The vorticity at which a superconducting ring nucleates in a uniform field

The linearized Ginzburg–Landau operator H = (−i∇ − A)² acts on the continuum ring 1/2 < r < 1, with ∂ψ/∂r = 0 at r = 1/2 and ∂ψ/∂r = −½ψ at r = 1. The field is B = 2, in the hole too, plus a line of 0.5 flux quanta at the centre, so A_φ = 0.5/r + r. Which angular factor e^(imφ) has the lowest level E, and what is E?

Bounds are rounded outwards (lower ones down, upper ones up). Gaps come from the printed numbers.

The enclosed flux is Φ = 0.5 + r² quanta, and sector m has the potential (m − Φ)²/r². Since 0.75 ≤ Φ ≤ 1.5, any m < 0 or m > 2 has a higher potential everywhere than the nearer of those two, and can't be lowest. Put r = 1/2 + ½x and call the radial function f(x). For f > 0 obeying the boundary conditions, a sector's lowest level lies within the range of Hf/f (Barta). When its numerator and denominator are expanded in x^j(1 − x)^(n − j), with n the larger degree, Hf/f is a weighted mean of the ratios of their coefficients. Numerical solutions suggest separating the sectors at 2.4.

m = 1: Hf = [−(16 + 32x + 16x²)f″ − (16 + 16x)f′ + (1 − 4x + 2x² + 4x³ + x⁴)f]/(4 + 8x + 4x²), with f′(1) = −(1/4)f(1) and f′(0) = 0.
  f = 9 − x², f′ = −2x,
  Hf/f = (41 + 60x + 81x² + 40x³ + 7x⁴ − 4x⁵ − x⁶)/(36 + 72x + 32x² − 8x³ − 4x⁴).
The ratios are 41/36 ≈ 1.14, 306/288 ≈ 1.06, 996/932 ≈ 1.07, 1784/1560 ≈ 1.14, 1828/1424 ≈ 1.28, 1000/672 ≈ 1.49, 224/128 ≈ 1.75, all below 2.4.

m = 0: Hf = [−(16 + 32x + 16x²)f″ − (16 + 16x)f′ + (9 + 12x + 10x² + 4x³ + x⁴)f]/(4 + 8x + 4x²).
  f = 9 − x², f′ = −2x,
  Hf/f = (113 + 204x + 145x² + 24x³ − x⁴ − 4x⁵ − x⁶)/(36 + 72x + 32x² − 8x³ − 4x⁴).
The ratios are 113/36 ≈ 3.14, 882/288 ≈ 3.06, 2860/932 ≈ 3.07, 4904/1560 ≈ 3.14, 4676/1424 ≈ 3.28, 2344/672 ≈ 3.49, 480/128 ≈ 3.75, all above 2.4.

m = 2: Hf = [−(16 + 32x + 16x²)f″ − (16 + 16x)f′ + (25 − 20x − 6x² + 4x³ + x⁴)f]/(4 + 8x + 4x²).
  f = 25 + 7x² − 12x³ + 4x⁴, f′ = 14x − 36x² + 16x³,
  Hf/f = (401 − 20x + 1689x² − 404x³ − 701x⁴ + 20x⁵ − 65x⁶ + 4x⁷ + 4x⁸)/(100 + 200x + 128x² + 8x³ − 52x⁴ − 16x⁵ + 16x⁶).
The ratios are 401/100 ≈ 4.01, 3188/1000 ≈ 3.19, 12777/4328 ≈ 2.95, 31766/10576 ≈ 3.00, 49984/15908 ≈ 3.14, 48712/15016 ≈ 3.24, 27892/8656 ≈ 3.22, 8312/2784 ≈ 2.99, 928/384 ≈ 2.42, all above 2.4.

So the ground state has m = 1. Polynomials fitted to flatten Hf/f about the numerical energies, checked exactly, for it and for m = 2, which lies about 1.75 higher:
degree | E ≥ | E ≤ | m = 2 level ≥ | ≤ | E's gap/splitting | seconds
3 | 1.26 | 1.44 | 2.3 | 4.8 | 0.10 | 0.01
4 | 1.295 | 1.340 | 2.78 | 3.40 | 0.026 | 0.02
6 | 1.3150 | 1.3173 | 3.047 | 3.090 | 0.0013 | 0.02
8 | 1.31606 | 1.31618 | 3.0665 | 3.0689 | 6.9e-5 | 0.02
11 | 1.31611957 | 1.31612053 | 3.067647 | 3.067672 | 5.5e-7 | 0.04

The candidate sectors' lowest levels are about 3.316 (m = 0), 1.316 (m = 1) and 3.068 (m = 2). The commutator bound H ≥ B would claim 2, which is false here: it omits a boundary term.

The lowest sector as B is scaled, with the flux line fixed:
factor | m | lower | upper
0.3 | 1 | 1.4619 | 1.4620
0.55 | 1 | 1.3415 | 1.3416
0.85 | 1 | 1.2973 | 1.2974
1 | 1 | 1.3161 | 1.3162
1.1 | 1 | 1.3437 | 1.3438
So E is lower at factor 0.55 than at 0.3, although the field is stronger.